Six particles with a power-law potential in two dimensions: the lowest level of each permutation symmetry

Six particles of equal mass move in the two-dimensional continuum at zero total momentum, with H = Σpᵢ²/2m + Σv(rᵢⱼ) over 15 pairs and v(r) = r^(3/2). Units are ħ = m = 1. Functions of their positions are sorted by Young diagrams, from the symmetric [6] to the antisymmetric [1,1,1,1,1,1]. Bound the bottom E of the spectrum for each diagram. Which orderings follow?

Bounds and ranges are rounded outwards (lower ends down, upper ends up). Gaps come from the printed numbers.

Pairs. At zero total momentum H is the sum over pairs of ap² + v with a = 2/6 (Hall–Post), so an even pair is above that operator's lowest even level, and an odd pair above its lowest odd one. These are at least 1.176 and 2.181. On average, even pairs outnumber odd ones by the diagram's content, Σ(column − row).
Stars. H is also half the sum, over each choice of a central particle, of the others moving independently around it in ap² + v with a = 1/5 (Lévy-Leblond). They must fill its levels as if each column of the diagram were one kind of fermion. Let Fₙ be the sum of the lowest n states; labels such as 1p count the levels within a partial wave. A column of length n then contributes [(6 − n)Fₙ + nFₙ₋₁]/2. The lowest states are at or above 0.945 (1s), 1.752 (1p ×2), 2.449 (2s) and 2.501 (1d ×2).
diagram | content | even, odd pairs | pairs: E ≥
[6] | 15 | 15, 0 | 17.64
[5,1] | 9 | 12, 3 | 20.65
[4,2] | 5 | 10, 5 | 22.66
[4,1,1] | 3 | 9, 6 | 23.67
[3,3] | 3 | 9, 6 | 23.67
[3,2,1] | 0 | 7.5, 7.5 | 25.17
[3,1,1,1] | −3 | 6, 9 | 26.68
[2,2,2] | −3 | 6, 9 | 26.68
[2,2,1,1] | −5 | 5, 10 | 27.69
[2,1,1,1,1] | −9 | 3, 12 | 29.70
[1,1,1,1,1,1] | −15 | 0, 15 | 32.71
Stars beat pairs for none of these; for [1,1,1,1,1,1] they give 3 F₅ ≥ 28.19.

Upper bounds come from one determinant for each column, a product that has exactly that symmetry because the columns fill nested sets of oscillator orbitals, the lowest being exp(−r²/2s), filled in the order x, y, xx, xy, …. With Q quanta, their internal kinetic energy is (Q + 5)/2s, and their potential energy is a sum of Talmi integrals Iₖ, the means of v in the densities r²ᵏ exp(−r²/2s). As v is concave in r², any tangent α + λr² lies above it, and that solvable problem bounds E from the same side (envelope theory). The gap to the best lower bound is relative to the trial state's kinetic energy.
diagram | Q | ⟨V⟩ | s | E ≤ | envelope: E ≤ | gap
[6] | 0 | 15I₀ | 0.33 | 17.68 | 18.55 | 0.53%
[5,1] | 1 | 12I₀ + 3I₁ | 0.338 | 20.70 | 21.69 | 0.56%
[4,2] | 2 | (39/4)I₀ + (9/2)I₁ + (3/4)I₂ | 0.345 | 23.67 | 24.75 | 10%
[4,1,1] | 2 | 9I₀ + 6I₁ | 0.344 | 23.72 | 24.75 | 0.49%
[3,3] | 3 | (33/4)I₀ + (9/2)I₁ + (9/4)I₂ | 0.351 | 26.58 | 27.75 | 26%
[3,2,1] | 3 | 7I₀ + 7I₁ + I₂ | 0.35 | 26.67 | 27.75 | 13%
[3,1,1,1] | 4 | (23/4)I₀ + (35/4)I₁ − (7/4)I₂ + (9/4)I₃ | 0.356 | 29.47 | 30.70 | 22%
[2,2,2] | 4 | 5I₀ + 8I₁ + 2I₂ | 0.355 | 29.61 | 30.70 | 23%
[2,2,1,1] | 5 | (69/16)I₀ + (153/16)I₁ − (33/16)I₂ + (51/16)I₃ | 0.361 | 32.34 | 33.60 | 34%
[2,1,1,1,1] | 6 | (21/8)I₀ + (93/8)I₁ − (33/8)I₂ + (39/8)I₃ | 0.365 | 35.18 | 36.46 | 36%
[1,1,1,1,1,1] | 8 | 15I₁ − 9I₂ + 9I₃ | 0.372 | 40.79 | 42.07 | 46%

What follows. The bounds order 46 of the 55 pairs of diagrams, through chains of these steps: [6] is below [5,1]; [5,1] is below [4,2], [4,1,1] and [3,3]; [4,2] and [4,1,1] are below [3,2,1]; [3,3] and [3,2,1] are below [3,1,1,1], [2,2,2] and [2,2,1,1]; [3,1,1,1] and [2,2,2] are below [2,1,1,1,1] and [1,1,1,1,1,1]; [2,2,1,1] is below [1,1,1,1,1,1]. The step from [6] to [5,1] costs between 2.970 and 3.060.